Bounds from concavity in the ionic Hubbard model on the distorted diamond chain at n = 1

Spin-½ electrons move on an infinite one-dimensional lattice with sites A, B and C in each cell. Each cell's bonds, with the far end's cell offset in brackets, are of two types:
  α (strong sides): A–B, C–A(1), with t = 1
  β (weak sides): A–C, B–A(1), with t = 0.8
Coordination numbers are 4 for A, and 2 for B and C.

  H = −Σ_bonds t T_ij + Σ_sites [(U/2) q_i² + ε q_i],

with T_ij = Σ_σ (c†_iσ c_jσ + h.c.) and q_i = n_i − 1. Here U = 2; ε = −3 on A; ε = 3 on B and C. There is n = 1 electron per site, and e is the ground-state energy per site. What do energy bounds at other values of U prove about w = ⟨∂H/∂U⟩ per site, in any ground state at U = 2?

Bounds on e and w are rounded outwards (lower ones down, upper ones up). Gaps come from the printed numbers.

Here w = (1/6)⟨q_i² on A⟩ + (1/3)⟨q_i² on B and C⟩, averaged over equivalent terms. The ground state at U = 2 is a trial state at any other U, so e(U) ≤ e(2) + (U − 2)w. A lower bound at a larger U therefore limits w from below, and one at a smaller U from above.

Lower bounds come from Anderson's argument. In a symmetry-averaged state equivalent terms have equal means, so one cell of H − μ Σ q_i has the same mean as any cluster operator h with the same total coefficient for each type of term. That mean is at least the lowest level of h over all particle numbers. The equivalent sites are B ~ C. The coefficients are optimized on the sites A0 B0 C0 A1, and then on A0 B0 C0 A1 B1 C1 A2, there with T_ij and S_i·S_j allowed on further pairs (S_i the spin at i), in 2 s a point. Sites are named by position, so B1 is site B of cell 1. Upper bounds are from matrix-product states of bond dimension up to 56. The gap between the two is given relative to the energy that the upper bound gains over uncorrelated sites, filled at random so as to minimize just the on-site terms.

At U = 2, with sites numbered from 1 as listed, the coefficients on four sites, at μ = 2.2, round to
  h = −2(T_12 + T_34)/2 − 1.6(T_13 + T_24)/2 + (q_1² + q_4²)/2 + 2(q_2² + q_3²)/2 − 5.2(q_1 + q_4)/2 + 1.6(q_2 + q_3)/2.
With 0, 1, 2, … electrons the lowest levels are about 6.60, 2.64, −1.05, −3.71, −5.930, −5.928, −5.23, −3.10, −0.60. The proved minimum gives e ≥ −5.9300/3 ≥ −1.9767. A separate certificate, not shown, has less rounded coefficients, and its own minimum over all particle numbers gives −1.9763.

At U = 4, the coefficients on four sites, at μ = 1.42, round to
  h = −2(T_12 + T_34)/2 − 1.6(T_13 + T_24)/2 + 2(q_1² + q_4²)/2 + 4(q_2² + q_3²)/2 − 4.42(q_1 + q_4)/2 + 3.16(q_2 + q_3)/2.
The levels are about 7.26, 3.17, −0.51, −2.80, −4.293, −4.295, −3.18, 0.56, 4.74. The proved minimum gives e ≥ −4.2953/3 ≥ −1.4318. A separate certificate with less rounded coefficients gives −1.4316.

The table's other lower bounds, including all those on 7 sites, come from separate certificates that are not shown. Unless stated otherwise, what follows uses the better lower bound in each row.
U | lower bound, 4 sites | lower bound, 7 sites | upper bound | uncorrelated sites | gap
0 | −2.5674 | −2.3362 | – | – | –
0.5 | −2.4157 | −2.1869 | – | – | –
1 | −2.2665 | −2.0408 | −2.0276 | −1.6667 | 3.7%
1.5 | −2.1200 | −1.8976 | – | – | –
2 | −1.9763 | −1.7572 | −1.7386 | −1.3333 | 4.6%
3 | −1.6975 | −1.4875 | – | – | –
4 | −1.4316 | −1.2354 | −1.2040 | −0.6667 | 5.8%
6 | −0.9507 | −0.8015 | – | – | –
8 | −0.6288 | −0.5148 | – | – | –

The chords from U = 2 are:
  to 0: w ≤ (−1.7386 + 2.3362)/2 ≤ 0.299
  to 0.5: w ≤ (−1.7386 + 2.1869)/1.5 ≤ 0.299
  to 1: w ≤ (−1.7386 + 2.0408) ≤ 0.303
  to 1.5: w ≤ (−1.7386 + 1.8976)/0.5 ≤ 0.318
  to 3: w ≥ (−1.4875 + 1.7386) ≥ 0.251
  to 4: w ≥ (−1.2354 + 1.7386)/2 ≥ 0.251
  to 6: w ≥ (−0.8015 + 1.7386)/4 ≥ 0.234
  to 8: w ≥ (−0.5148 + 1.7386)/6 ≥ 0.203
So 0.251 ≤ w ≤ 0.299, from U = 4 and 0. The trial state has 0.283 (uncertified). With four sites the range is 0.196 to 0.415. The short chord to 1.5 is not the best, and over so small a step the gap 0.0186 amounts to 0.037 in w.

At U = 1 the best chords go to 2 and 0: w ≥ (−1.7572 + 2.0276) ≥ 0.270 and w ≤ (−2.0276 + 2.3362) ≤ 0.309, against 0.294 in the trial state.
At U = 4 the best chords go to 6 and 2: w ≥ (−0.8015 + 1.2040)/2 ≥ 0.201 and w ≤ (−1.2040 + 1.7572)/2 ≤ 0.277, against 0.248 in the trial state.
These two ranges overlap, so they do not prove that w changes at all. Concavity also fills in the table: e(2.5) is at least the average of −1.7572 and −1.4875, so at least −1.6224, and at most −1.7386 + 0.5 × (0.299) ≤ −1.5891.